27 free fermions in a polyomino of 13 squares

· A B C · ·
D E F G · ·
H I J K L M

A to M are unit squares. Spinless fermions fill the lowest 27 levels λₙ of the continuum −∇² in their union, which has hard walls. Bound each level and the total energy. Which level is sin πx sin πy?

Bounds are rounded outwards (lower ones down, upper ones up). Gaps and percentages come from the printed bounds.

With area 13, the Li–Yau bound on the sum is 2π×27²/13 ≥ 352.3. Cutting the region into rectangles, and freeing each side that isn't entirely wall, lowers every level. A rectangle's levels are π² times the sum of (half-waves/length)² along x and y:

piece | size | hard on | levels/π²
ABCEFGIJK | 3×3 | bottom, top | 0 + (1/3)² = 1/9; (1/3)² + (1/3)² = 2/9; 0 + (2/3)² = 4/9; (1/3)² + (2/3)² = 5/9; (2/3)² + (1/3)² = 5/9; (2/3)² + (2/3)² = 8/9; 0 + 1 = 1; (1/3)² + 1 = 10/9; 1 + (1/3)² = 10/9; (2/3)² + 1 = 13/9; 1 + (2/3)² = 13/9; 0 + (4/3)² = 16/9; (1/3)² + (4/3)² = 17/9; (4/3)² + (1/3)² = 17/9; 1 + 1 = 2; (2/3)² + (4/3)² = 20/9; (4/3)² + (2/3)² = 20/9; 0 + (5/3)² = 25/9; 1 + (4/3)² = 25/9; (4/3)² + 1 = 25/9; too high: (1/3)² + (5/3)² = 26/9
DH | 1×2 | left, bottom, top | (1/2)² + (1/2)² = 1/2; (1/2)² + 1 = 5/4; (1/2)² + (3/2)² = 5/2; (3/2)² + (1/2)² = 5/2; too high: (3/2)² + 1 = 13/4
LM | 2×1 | right, bottom, top | (1/4)² + 1 = 17/16; (3/4)² + 1 = 25/16; (5/4)² + 1 = 41/16; too high: (1/4)² + 2² = 65/16

Hard partitions raise every level:

piece | size | levels/π²
ABCEFGIJK | 3×3 | (1/3)² + (1/3)² = 2/9; (1/3)² + (2/3)² = 5/9; (2/3)² + (1/3)² = 5/9; (2/3)² + (2/3)² = 8/9; (1/3)² + 1 = 10/9; 1 + (1/3)² = 10/9; (2/3)² + 1 = 13/9; 1 + (2/3)² = 13/9; (1/3)² + (4/3)² = 17/9; (4/3)² + (1/3)² = 17/9; 1 + 1 = 2; (2/3)² + (4/3)² = 20/9; (4/3)² + (2/3)² = 20/9; 1 + (4/3)² = 25/9; (4/3)² + 1 = 25/9; (1/3)² + (5/3)² = 26/9; (5/3)² + (1/3)² = 26/9; (2/3)² + (5/3)² = 29/9; (5/3)² + (2/3)² = 29/9; (4/3)² + (4/3)² = 32/9; 1 + (5/3)² = 34/9; (5/3)² + 1 = 34/9; too high: (1/3)² + 2² = 37/9
DH | 1×2 | 1 + (1/2)² = 5/4; 1 + 1 = 2; 1 + (3/2)² = 13/4; too high: 2² + (1/2)² = 17/4
LM | 2×1 | (1/2)² + 1 = 5/4; 1 + 1 = 2; (3/2)² + 1 = 13/4; too high: (1/2)² + 2² = 17/4

Crouzeix–Raviart levels μₙ on triangles of diameter at most h give 1/λₙ ≤ 1/μₙ + (0.1893h)² (Liu). This proves λ₂₉ ≥ 35.5, which lets the Lehmann–Goerisch method turn 28 piecewise polynomial Ritz functions into lower bounds. Level by level, there are four lower bounds and two upper ones:

n | ≥ cut | ≥ enclosing 6×3 box | ≥ Liu | ≥ Lehmann | ≤ Ritz | ≤ partitioned
1 | 1.09 | 1.37 | 1.92 | 1.9336 | 1.9337 | 2.20
2 | 2.19 | 2.19 | 4.04 | 4.0590 | 4.0591 | 5.49
3 | 4.38 | 3.56 | 5.27 | 5.2951 | 5.2952 | 5.49
4 | 4.93 | 4.66 | 6.80 | 6.8271 | 6.8272 | 8.78
5 | 5.48 | 5.48 | 8.18 | 8.2283 | 8.2284 | 10.97
6 | 5.48 | 5.48 | 10.34 | 10.3992 | 10.3993 | 10.97
7 | 8.77 | 6.85 | 10.67 | 10.7329 | 10.7330 | 12.34
8 | 9.86 | 7.95 | 11.47 | 11.5356 | 11.5357 | 12.34
9 | 10.48 | 8.77 | 12.35 | 12.4279 | 12.4280 | 14.26
10 | 10.96 | 10.14 | 13.33 | 13.4091 | 13.4092 | 14.26
11 | 10.96 | 10.96 | 15.18 | 15.2757 | 15.2758 | 18.65
12 | 12.33 | 10.96 | 15.91 | 16.0221 | 16.0222 | 18.65
13 | 14.25 | 11.24 | 17.54 | 17.6893 | 17.6895 | 19.74
14 | 14.25 | 12.33 | 18.39 | 18.5548 | 18.5549 | 19.74
15 | 15.42 | 14.25 | 19.60 | 19.7392 | 19.7393 | 19.74
16 | 17.54 | 14.25 | 20.39 | 20.5841 | 20.5843 | 21.94
17 | 18.64 | 14.53 | 21.13 | 21.3218 | 21.3220 | 21.94
18 | 18.64 | 16.72 | 22.80 | 23.0401 | 23.0403 | 27.42
19 | 19.73 | 17.82 | 24.70 | 24.9666 | 24.9669 | 27.42
20 | 21.93 | 17.82 | 25.37 | 25.6220 | 25.6224 | 28.52
21 | 21.93 | 18.64 | 26.18 | 26.4678 | 26.4682 | 28.52
22 | 24.67 | 18.64 | 27.99 | 28.3601 | 28.3605 | 31.81
23 | 24.67 | 19.73 | 28.50 | 28.8370 | 28.8378 | 31.81
24 | 25.29 | 20.01 | 29.39 | 29.7798 | 29.7806 | 32.08
25 | 27.41 | 21.93 | 31.13 | 31.5634 | 31.5650 | 32.08
26 | 27.41 | 21.93 | 31.45 | 31.8782 | 31.8801 | 35.10
27 | 27.41 | 23.30 | 32.89 | 33.3290 | 33.3341 | 37.29

Below, bracketing sums the cut and partitioned columns, and the finer Liu row and the last row sum theirs. The other rows are separate runs. Rows with a polynomial degree use Lehmann–Goerisch and Ritz, on meshes that are plain or graded towards the re-entrant corners. Liu's totals are compared with the last upper bound.

method | size | total ≥ | total ≤ | gap/upper | time
bracketing | 3 and 3 pieces | 406 | 550 | 26% | –
Liu, h = 0.35 | 588 edges | 432.2 | – | 13% | 90 ms
Liu, h = 0.088 | 9840 edges | 492.9 | – | 1.0% | 1.6 s
degree 2 | 173 functions | no bound, as Ritz value 28 is 37.79 | 522.0 | – | 10 ms
degree 3 | 415 functions | 485 | 500 | 3.0% | 40 ms
degree 3, graded | 619 functions | 488 | 500 | 2.4% | 70 ms
degree 5, graded | 2371 functions | 497.878 | 497.893 | 0.0030% | 0.2 s

The function sin πx sin πy vanishes on every grid line, so 2π² = 19.739… is an exact level. Only the enclosure of λ₁₅ contains it, so it is that level, and simple. It has 13 nodal domains, where Courant's theorem allows 15.